Order of two Bloch levels at Γ in a tetragonal lattice with space group P4₂cm

A particle in the infinite continuum has H = −∇² + V, with

V = 0.4 C₁ − 0.3 C₂ − 0.5 C₃
C₁ = sin 2z
C₂ = cos x sin 2z + cos y sin 2z
C₃ = sin x sin y cos z

The coordinates are the phases bᵢ·r of the cell's reciprocal basis, so ∇² = ∂x² + ∂y² + 0.25∂z², with energies in units of ħ²b₁²/2m. Reciprocal vectors G = (h, j, l) have integer entries, and |G|² = h² + j² + 0.25l².

At Bloch vector k = (0, 0, 0), sector A is even under (x, y, z) → (x, −y, z + π), and odd under (−x, y, z + π). Sector B is even under (−x, y, z + π), and odd under (−y, −x, z). Bound their lowest levels, E_A and E_B, and Δ = E_B − E_A.

Bounds are rounded outwards (lower ones down, upper ones up), and each term in a sum's upper bound is rounded up. Percentages and bounds on Δ come from the printed numbers.

Term by term V ≥ −(0.4×1 + 0.3×2 + 0.5×1) = −1.5, and subdividing the cell proves V ≥ v = −1.01.

Sector A has symmetrized waves of kinetic energy 1, 1.25, 1.25, …, of which six are needed.

function | kinetic energy t | mean square
f₁ = sin x | 1 | 1/2
f₂ = sin y cos z | 1.25 | 1/4
f₃ = sin x sin 2z | 2 | 1/4
f₄ = sin x cos y sin 2z | 3 | 1/8
f₅ = sin 2x sin 2z | 5 | 1/4
f₆ = cos 2x sin y cos z | 5.25 | 1/8

C₁f₁ = f₃
C₂f₁ = f₄ + (1/2) f₅
C₃f₁ = (1/2) f₂ − (1/2) f₆
Vf₁ = −0.25 f₂ + 0.4 f₃ − 0.3 f₄ − 0.15 f₅ + 0.25 f₆

So f₁ has energy θ = 1, and squared couplings (after normalization) w₂ = 0.25²/2 = 0.03125, w₃ = 0.4²/2 = 0.08, w₄ = 0.3²/4 = 0.0225, w₅ = 0.15²/2 = 0.01125 and w₆ = 0.25²/4 = 0.015625. W = V − v is nonnegative with mean 1.01 in f₁, so Cauchy–Schwarz gives W ≥ |Wf₁⟩⟨Wf₁|/⟨f₁, Wf₁⟩ (Aronszajn). This rank-one term lifts the lowest level of −∇² + v from −0.01 to at least E, for any E between that and the next level, 0.24, at which Σ w/(t + v − E) ≤ 1.01²/(E + 0.01) − 1.01. At E = 0.22 the left side is 0.03125/0.02 + 0.08/0.77 + 0.0225/1.77 + 0.01125/3.77 + 0.015625/4.02 ≤ 1.563 + 0.104 + 0.013 + 0.003 + 0.004 = 1.687 and the right is at least 3.425, so E_A ≥ 0.22. V averages 0 in f₂, so f₁ + u f₂ has energy (1 − 0.25 u + 0.625 u²)/(1 + 0.5 u²), and u = 0.73 gives E_A ≤ 0.91.

Sector B starts at t = 1, 2, 2, …, of which four are needed.

function | t | mean square
g₁ = cos x − cos y | 1 | 1
g₂ = cos x sin 2z − cos y sin 2z | 2 | 1/2
g₃ = cos 2x sin 2z − cos 2y sin 2z | 5 | 1/2
g₄ = sin 2x sin y cos z − sin x sin 2y cos z | 5.25 | 1/4

C₁g₁ = g₂
C₂g₁ = (1/2) g₃
C₃g₁ = (1/2) g₄
Vg₁ = 0.4 g₂ − 0.15 g₃ − 0.25 g₄

Here θ = 1, and w₂ = 0.4²/2 = 0.08, w₃ = 0.15²/2 = 0.01125 and w₄ = 0.25²/4 = 0.015625. Now W has mean 1.01, and E = 0.74 lies between −0.01 and 0.99. The sum is 0.08/0.25 + 0.01125/3.25 + 0.015625/3.5 ≤ 0.320 + 0.004 + 0.005 = 0.329, against 1.01²/0.75 − 1.01 ≥ 0.35, so E_B ≥ 0.74. V averages 0 in g₂, so g₁ + u g₂ has energy (1 + 0.4 u + u²)/(1 + 0.5 u²), and u = −0.37 gives E_B ≤ 0.93.

So far −0.17 ≤ Δ ≤ 0.71, which leaves the order open. Now let P project on a sector's n functions of least kinetic energy, listed above or not. Ritz's upper bound ignores the rest. Schur's lower bound keeps the couplings to them, but lowers V to −1.01 among them. Aronszajn's lowers W = V + 1.01 ≥ 0 to WP(PWP)⁻¹PW, and also bounds the second level, which Temple's inequality needs.

sector | n | Ritz (upper) | Schur | Aronszajn | Temple | (upper − best lower)/splitting | time
A | 1 | 1.00 | 0.19 | 0.22 | no bound | 602% | 4 ms
A | 3 | 0.89 | 0.63 | 0.67 | −1.39 | 170% | 4 ms
A | 8 | 0.814 | 0.774 | 0.778 | 0.540 | 28% | 4 ms
A | 23 | 0.7923 | 0.7876 | 0.7877 | 0.7321 | 3.5% | 6 ms
A | 55 | 0.788487 | 0.788464 | 0.788464 | 0.787835 | 0.018% | 13 ms
A | 123 | 0.78846621 | 0.78846613 | 0.78846613 | 0.78846295 | 6.2×10⁻⁵% | 39 ms
B | 1 | 1.00 | 0.70 | 0.74 | no bound | 201% | 4 ms
B | 3 | 0.9256 | 0.9162 | 0.9163 | 0.8971 | 7.2% | 4 ms
B | 9 | 0.9219 | 0.9171 | 0.9171 | 0.9065 | 3.7% | 5 ms
B | 20 | 0.9181072 | 0.9180982 | 0.9180983 | 0.9180297 | 0.0069% | 5 ms
B | 46 | 0.91809908 | 0.91809902 | 0.91809902 | 0.91809835 | 4.6×10⁻⁵% | 8 ms

Hence 0.12963281 ≤ Δ ≤ 0.12963295, and A is lower. Among all the levels at this k (uncertified), E_A is shared by bands 5 and 6 and E_B is band 7.

First-order perturbation theory gives Δ = 0, missing the splitting. Second order gives 1 − 0.03125/0.25 − 0.08/1 − 0.0225/2 − 0.01125/4 − 0.015625/4.25 ≈ 0.7773 for A, which is provably too low, by about 8.6% of |Δ|. For B it gives 1 − 0.08/1 − 0.01125/4 − 0.015625/4.25 ≈ 0.9135, which is provably too low, by about 3.5% of |Δ|.

Against E_B ≈ 0.918099, at n = 9 the Ritz value, 0.921887, is 0.003788 too high and the Schur bound, 0.917123, is 0.000976 too low. The omitted part of the state has mean kinetic energy 5.3 and mean potential −0.2 (uncertified), where the bound assumes −1.01. Giving every omitted function the least of their kinetic energies, 5.25, makes the Schur bound 0.916974, which multiplies its error by 1.2. Using the floor −1.5 instead makes the Schur bound 0.916314, which multiplies its error by 1.8.